Conserved strings in seven Pauli strings on five qubits

Each site has a spin ½ with Pauli matrices X, Y, Z, and a string is a product of these. Find the lowest eigenvalue E₀, and the next, of
  (a) H = −X₃ + X₄ + X₂X₃ − X₂Z₃ − X₂Y₃ − Z₃X₄ + Z₁Z₃Z₅
  (b) H = −X₃ + X₄ + X₂X₃ + X₂Z₃ − X₂Y₃ − Z₃X₄ + Z₁Z₃Z₅
  (c) H = −X₃ + 3X₄ − X₂X₃ − X₂Z₃ + X₂Y₃ + 3Z₃X₄ − Z₁Z₃Z₅
  (d) H = −2X₃ + X₄ − 2X₂X₃ + 2X₂Z₃ − X₂Y₃ − Z₃X₄ − 2Z₁Z₃Z₅

Lower bounds are rounded down. Percentages come from the rounded numbers as printed.

(a) A sum Σ aP of mutually anticommuting strings squares to Σ a², so it is at least −√(Σ a²). Splitting the terms into such groups,
  −X₃ − X₂Z₃ ≥ −√(1 + 1) = −√2
  X₂X₃ − X₂Y₃ − Z₃X₄ ≥ −√(1 + 1 + 1) = −√3
  X₄ + Z₁Z₃Z₅ ≥ −2 (term by term)
and E₀ ≥ −2 − √2 − √3 ≥ −5.1463.

The independent strings q₁ = X₂, q₂ = X₄ and q₃ = Z₁X₂Z₅ commute with each other and with every term, so each can be set to ±1. Since X₂X₃ = q₁·X₃, Z₃X₄ = q₁q₂·X₂Z₃, Z₁Z₃Z₅ = q₃·X₂Z₃, X₄ = q₂,
  H = q₂ + (−1 + q₁)X₃ + (−1 − q₁q₂ + q₃)X₂Z₃ − X₂Y₃.
Here X₃, X₂Z₃ and X₂Y₃ anticommute. In a sector their sum is traceless, and gives a square root with either sign.

Each row is a sector. Its lowest level is the constant, if any, minus the length of each vector of coefficients.
q₁ q₂ q₃ | constant | coefficients of X₃, X₂Z₃, X₂Y₃ | lowest level
+ + + | 1 | (0, −1, −1) | 1 − √2 ≈ −0.414
+ + − | 1 | (0, −3, −1) | 1 − √10 ≈ −2.162
+ − + | −1 | (0, 1, −1) | −1 − √2 ≈ −2.414
+ − − | −1 | (0, −1, −1) | −1 − √2 ≈ −2.414
− + + | 1 | (−2, 1, −1) | 1 − √6 ≈ −1.449
− + − | 1 | (−2, −1, −1) | 1 − √6 ≈ −1.449
− − + | −1 | (−2, −1, −1) | −1 − √6 ≈ −3.449
− − − | −1 | (−2, −3, −1) | −1 − √14 ≈ −4.742

Each choice of the q's and of the roots' signs holds two states. So E₀ = −1 − √14 ≈ −4.7417, with two states. The next level is −1 − √6, and the gap is −√6 + √14 ≈ 1.2922. The first bound was 8.5% too low.

(b) Grouping the terms,
  −X₃ + X₂Z₃ ≥ −√(1 + 1) = −√2
  X₂X₃ − X₂Y₃ − Z₃X₄ ≥ −√(1 + 1 + 1) = −√3
  X₄ + Z₁Z₃Z₅ ≥ −2 (term by term)
and E₀ ≥ −2 − √2 − √3 ≥ −5.1463.

As before,
  H = q₂ + (−1 + q₁)X₃ + (1 − q₁q₂ + q₃)X₂Z₃ − X₂Y₃.

q₁ q₂ q₃ | constant | coefficients of X₃, X₂Z₃, X₂Y₃ | lowest level
+ + + | 1 | (0, 1, −1) | 1 − √2 ≈ −0.414
+ + − | 1 | (0, −1, −1) | 1 − √2 ≈ −0.414
+ − + | −1 | (0, 3, −1) | −1 − √10 ≈ −4.162
+ − − | −1 | (0, 1, −1) | −1 − √2 ≈ −2.414
− + + | 1 | (−2, 3, −1) | 1 − √14 ≈ −2.742
− + − | 1 | (−2, 1, −1) | 1 − √6 ≈ −1.449
− − + | −1 | (−2, 1, −1) | −1 − √6 ≈ −3.449
− − − | −1 | (−2, −1, −1) | −1 − √6 ≈ −3.449

Each choice of the q's and of the roots' signs holds two states. So E₀ = −1 − √10 ≈ −4.1623, with two states. The next level is −1 − √6, and the gap is −√6 + √10 ≈ 0.7128. The first bound was 24% too low.

(c) Grouping the terms,
  −X₃ − X₂Z₃ ≥ −√(1 + 1) = −√2
  −X₂X₃ + X₂Y₃ + 3Z₃X₄ ≥ −√(1 + 1 + 9) = −√11
  3X₄ − Z₁Z₃Z₅ ≥ −4 (term by term)
and E₀ ≥ −4 − √2 − √11 ≥ −8.7309.

As before,
  H = 3q₂ + (−1 − q₁)X₃ + (−1 + 3q₁q₂ − q₃)X₂Z₃ + X₂Y₃.

q₁ q₂ q₃ | constant | coefficients of X₃, X₂Z₃, X₂Y₃ | lowest level
+ + + | 3 | (−2, 1, 1) | 3 − √6 ≈ 0.551
+ + − | 3 | (−2, 3, 1) | 3 − √14 ≈ −0.742
+ − + | −3 | (−2, −5, 1) | −3 − √30 ≈ −8.477
+ − − | −3 | (−2, −3, 1) | −3 − √14 ≈ −6.742
− + + | 3 | (0, −5, 1) | 3 − √26 ≈ −2.099
− + − | 3 | (0, −3, 1) | 3 − √10 ≈ −0.162
− − + | −3 | (0, 1, 1) | −3 − √2 ≈ −4.414
− − − | −3 | (0, 3, 1) | −3 − √10 ≈ −6.162

Each choice of the q's and of the roots' signs holds two states. So E₀ = −3 − √30 ≈ −8.4772, with two states. The next level is −3 − √14, and the gap is −√14 + √30 ≈ 1.7356. The first bound was 3.0% too low.

(d) Grouping the terms,
  −2X₃ + 2X₂Z₃ ≥ −√(4 + 4) = −2√2
  −2X₂X₃ − X₂Y₃ − 2Z₁Z₃Z₅ ≥ −√(4 + 1 + 4) = −3
  X₄ − Z₃X₄ ≥ −2 (term by term)
and E₀ ≥ −5 − 2√2 ≥ −7.8285.

As before,
  H = q₂ + (−2 − 2q₁)X₃ + (2 − q₁q₂ − 2q₃)X₂Z₃ − X₂Y₃.

q₁ q₂ q₃ | constant | coefficients of X₃, X₂Z₃, X₂Y₃ | lowest level
+ + + | 1 | (−4, −1, −1) | 1 − 3√2 ≈ −3.243
+ + − | 1 | (−4, 3, −1) | 1 − √26 ≈ −4.099
+ − + | −1 | (−4, 1, −1) | −1 − 3√2 ≈ −5.243
+ − − | −1 | (−4, 5, −1) | −1 − √42 ≈ −7.481
− + + | 1 | (0, 1, −1) | 1 − √2 ≈ −0.414
− + − | 1 | (0, 5, −1) | 1 − √26 ≈ −4.099
− − + | −1 | (0, −1, −1) | −1 − √2 ≈ −2.414
− − − | −1 | (0, 3, −1) | −1 − √10 ≈ −4.162

Each choice of the q's and of the roots' signs holds two states. So E₀ = −1 − √42 ≈ −7.4807, with two states. The next level is −1 − 3√2, and the gap is −3√2 + √42 ≈ 2.2381. The first bound was 4.6% too low.